Entropy of a five-state model with exclusions on the square lattice

Each site of the infinite square lattice is in one of the states a, b, c, d, e. Nearest neighbours may not form the pairs ad, ae, bd, be, cc, ce or ee, in either order. All allowed configurations have weight 1. Bound κ = lim Z^(1/N), where Z sums these weights on a rectangle of N sites with free boundaries. The entropy per site is ln κ.

Bounds are rounded outwards (lower ones down, upper ones up). Gaps and percentages come from the printed numbers.

Let λₙ and μₙ be the growth factors of Z per row on an open strip and on a cylinder, with rows of n sites. Building Z column by column instead uses a matrix S that is symmetric, because the weights are mirror symmetric. Rayleigh's principle for S, with half of a strip as trial vector, gives κ^(n−m) ≥ λₙ/λₘ for odd m < n, and tr Sⁿ gives κⁿ ≤ μₙ for even n (Calkin–Wilf).

Each growth factor is the top eigenvalue of a transfer matrix T. Rows equivalent under spatial symmetry or exchanging a with b form one class, as do those joined by a slash, which continue alike. Entry (i, j) sums the weights of all rows of class j that can follow one of class i. Rows that are forbidden, or that nothing can follow, are left out.

Strip of 1, on a, c, d, e: T = [2 1 0 0; 2 0 1 0; 0 1 1 1; 0 0 1 0] has the characteristic factor x⁴ − 3x³ − 2x² + 6x + 2, so λ₁ ≈ 2.8912.
Strip of 2, on aa/ab, ac, cd, dd, de: T = [4 4 0 0 0; 4 2 1 0 0; 0 2 1 1 1; 0 0 2 1 2; 0 0 1 1 1] maps (63, 51, 18, 7, 4) to (456, 372, 131, 51, 29), so 456/63 ≤ λ₂ ≤ 372/51. Numerically, λ₂ ≈ 7.2608. Closing it changes nothing, so μ₂ = λ₂.
Strip of 3, on aaa/aab/aba, aac/abc, aca/acb, acd, cac, cdc, cdd, cde, dcd, ddd, dde, ded, ede: T = [8 8 4 0 2 0 0 0 0 0 0 0 0; 8 4 4 2 0 0 0 0 0 0 0 0 0; 8 8 0 0 2 1 0 0 0 0 0 0 0; 0 4 0 0 2 1 1 1 0 0 0 0 0; 8 0 4 4 0 0 0 0 1 0 0 0 0; 0 0 4 4 0 0 0 0 1 1 0 1 0; 0 0 0 2 0 0 1 0 1 1 1 1 0; 0 0 0 2 0 0 0 0 1 1 0 1 0; 0 0 0 0 2 1 2 2 0 1 2 0 1; 0 0 0 0 0 1 2 2 1 1 2 1 1; 0 0 0 0 0 0 1 0 1 1 1 1 0; 0 0 0 0 0 1 2 2 0 1 2 0 1; 0 0 0 0 0 0 0 0 1 1 0 1 0], so λ₃ ≈ 18.983.
Cylinder of 3, on aaa/aab, aac/abc, cdd/dde, ddd: T = [8 12 0 0; 8 8 0 0; 0 0 4 1; 0 0 6 1] has the characteristic factor x² − 16x − 32, so μ₃ = 8 + 4√6 ≈ 17.798.
Cylinder of 4, on aaaa/aaab/aabb/abab, aaac/aabc/abac, acac/acbc, acdc, cdcd, cddd, cded, dddd, ddde, dede: T = [16 32 8 0 0 0 0 0 0 0; 16 24 4 2 0 0 0 0 0 0; 16 16 4 4 1 0 0 0 0 0; 0 8 4 4 1 1 1 0 0 0; 0 0 4 4 1 2 2 1 2 1; 0 0 0 2 1 3 2 1 3 1; 0 0 0 2 1 2 2 1 2 1; 0 0 0 0 2 4 4 1 4 2; 0 0 0 0 1 3 2 1 3 1; 0 0 0 0 1 2 2 1 2 1], so μ₄ ≈ 47.559.

Each eigenvalue lies between a Rayleigh quotient and the largest ratio (Tv)ᵢ/vᵢ of a positive vector (Collatz–Wielandt), and what follows uses those enclosures unrounded, or the exact values. The table takes the best m, and gives the least gap so far in ln κ over the entropy, Δ ≈ 0.964 per site. The time at n = 5 includes finding μ₅.
n | m | κ ≥ | κ ≤ | gap/Δ | time
2 | 1 | 2.5113 | 2.6946 | 7.3% | <0.01 s
3 | 1 | 2.5623 | – | 5.2% | <0.01 s
4 | 3 | 2.6225 | 2.6261 | 0.14% | <0.01 s
5 | 3 | 2.6229 | – | 0.13% | 0.04 s
6 | 5 | 2.62338 | 2.62356 | 0.0071% | 0.3 s
7 | 5 | 2.62338 | – | 0.0071% | 0.3 s
8 | 7 | 2.623391 | 2.623405 | 0.00055% | 11 s

Parity matters here: μ₃^(1/3) = 2.611 is below κ. In ln κ, the row n = 4 lies 0.035% of Δ below the best lower bound and 0.11% above the best upper one, whereas the naive λ₄^(1/4) = 2.656 lies 1.3% above the upper.

Altogether 0.9644677 ≤ ln κ ≤ 0.9644731. Averaging each interaction independently, like Pauling, gives κ ≈ 5 × (13/25)² = 1.3520, whose logarithm lies 69% of Δ below the lower bound.